The transverse-field Ising model on a 15-site fragment of the triangular lattice, at Γ = 4

With Pauli matrices on 15 sites, H = C − Γ Σ Xᵢ and C = Σ J ZᵢZⱼ over 22 bonds:
J = 1 on 1–4, 1–5, 2–3, 2–6, 3–6, 4–5, 4–7, 5–7, 5–8, 6–9, 7–8, 7–10, 7–11, 8–9, 8–11, 9–12, 10–11, 10–13, 11–13, 12–14, 12–15, 14–15
Bound the lowest energy E₀.

Bounds are rounded outwards (lower ones down, upper ones up), and the values g(b) are rounded down before they are summed. Errors come from the printed bounds.

C is least, −12, in 18 configurations, such as {1,6,7,8,12,13} down, which frustrates 2–3, 4–5, 7–8, 10–11, 14–15. So −12 − 15×4 = −72 ≤ E₀ ≤ −60, the energy with every X = 1. Give each site half of its bonds' energy, of size at most ½Σ|J|. Xᵢ anticommutes with that, so E₀ ≥ −6×√(4² + 1²) − 5×√(4² + 1.5²) − 3×√(4² + 2²) − √(4² + 2.5²) ≥ −64.233.

No off-diagonal element is positive, so E₀ ≥ min Hψ/ψ over configurations, for any ψ > 0 (Barta). Take ψ = r^(C/2) with r = 0.893. If flipping site i raises C by 2bᵢ, then Hψ/ψ = Σ g(bᵢ) with g(b) = −b/2 − 4×0.893ᵇ, which is at least −4.772 at b = 5, −4.544 at 4, −4.349 at 3, −4.19 at 2, −4.072 at 1, −4 at 0, −3.98 at −1, −4.016 at −2, −4.118 at −3, −4.291 at −4, −4.544 at −5. The worst configuration at each value of C:
C | configurations | down spins of the worst | Hψ/ψ
−12 | 18 | {1,6,7,8,12,13} | 4g(3) + 5g(2) + 2g(1) + 4g(0) ≥ −62.49
−10 | 288 | {4,6,8,10,12} | g(4) + 5g(3) + g(1) + 8g(0) ≥ −62.361
−8 | 1272 | {1,4,6,7,8,10,12,13} | 2g(4) + 3g(3) + g(2) + 6g(0) + 3g(−1) ≥ −62.265
−6 | 2946 | {1,4,5,6,8,10,11,12} | g(5) + 3g(3) + g(2) + g(1) + 6g(0) + g(−1) + 2g(−2) ≥ −62.093
−4 | 4604 | {4,6,8,12} | g(4) + 4g(3) + 6g(0) + g(−1) + 2g(−2) + g(−3) ≥ −62.07
−2 | 5558 | {1,6,8,12} | g(4) + 3g(3) + g(2) + 5g(0) + g(−1) + 2g(−2) + 2g(−3) ≥ −62.029
0 | 5456 | {1,4…8,10,12,13} | g(4) + 3g(3) + 6g(0) + g(−1) + g(−2) + 2g(−3) + g(−4) ≥ −62.114
2 | 4530 | {6,8,12} | g(4) + 3g(3) + 4g(0) + 4g(−2) + 3g(−3) ≥ −62.009
4 | 3352 | {1,4…8,10,11,12} | 3g(3) + g(2) + 4g(0) + g(−1) + 3g(−2) + g(−3) + g(−4) + g(−5) ≥ −62.218
6 | 2198 | {1,6,12} | 2g(3) + g(2) + g(1) + 4g(0) + g(−1) + 2g(−2) + g(−3) + 2g(−4) + g(−5) ≥ −62.216
8 | 1272 | {1,4…8,10,11,12,13} | 3g(3) + 4g(0) + 3g(−2) + 2g(−3) + 2g(−4) + g(−5) ≥ −62.457
10 | 694 | {6,12} | 2g(3) + g(1) + 4g(0) + 2g(−2) + 2g(−3) + 3g(−4) + g(−5) ≥ −62.455
12 | 340 | {2,12} | g(3) + g(2) + 3g(0) + 2g(−1) + 2g(−2) + 2g(−3) + 3g(−4) + g(−5) ≥ −62.184
14 | 146 | {2,14} | 2g(2) + 2g(0) + 2g(−1) + 2g(−2) + 3g(−3) + 3g(−4) + g(−5) ≥ −62.143
16 | 64 | {6} | g(3) + 2g(0) + g(−1) + 4g(−2) + 3g(−3) + 3g(−4) + g(−5) ≥ −62.164
18 | 22 | {2} | g(2) + g(0) + g(−1) + 4g(−2) + 4g(−3) + 3g(−4) + g(−5) ≥ −62.123
20 | 6 | {2,3,6} | 2g(−1) + 6g(−2) + 3g(−3) + 3g(−4) + g(−5) ≥ −61.827
22 | 2 | {} | 6g(−2) + 5g(−3) + 3g(−4) + g(−5) ≥ −62.103
So Barta's bound is E₀ ≥ −62.49.

The eigenvector certifies −61.22271 ≤ E₀ ≤ −61.22270. It has mean X ≈ 0.98, and weight ≈ 0.0022 on the 18 minima of C. Optimized Barta and Rayleigh bounds, with sizes counted after symmetry, and errors from that upper end relative to the 1.2227 that it gains below −60:
  log ψ ∝ C (1 parameter): −62.475 (102%) and −61.2154 (0.60%)
  a weight per bond (11 parameters, 0.1 s): −62.081 (70%) and −61.2170 (0.47%)
  + ZᵢZⱼ at distance 2 (22 parameters, 0.6 s): −61.346 (10%) and −61.22256 (0.011%)
  + all ZᵢZⱼ (38 parameters, 1 s): −61.280 (4.7%) and −61.22266 (<0.01%)
  + any function of each bᵢ (48 parameters, 4 s): −61.235 (1.0%) and −61.22269 (<0.01%)
Minimizing ⟨H⟩ subject only to ⟨O†O⟩ ≥ 0 needs no enumeration. It gives −61.240 (1.4%; 122 moments) with O spanned by 1 and single Paulis, −61.240 (1.4%; 270 moments) with bond ZZ too and −61.22276 (<0.01%; 1689 moments, 4 s) with all bond strings.

The two simple lower bounds at other fields, each retuned, with wC shared out among the sites and the rest bounded by C's minimum:
Γ | w | anticommutation ≥ | r | Barta ≥ | E₀ ≤
0.25 | 0.1 | −15.19 | 0.52 | −13.74 | −12.94
1 | 0.4 | −24.75 | 0.717 | −21.48 | −19.00
3 | 1 | −50.47 | 0.8643 | −48.15 | −46.57
10 | 1 | −151.77 | 0.953 | −151.10 | −150.52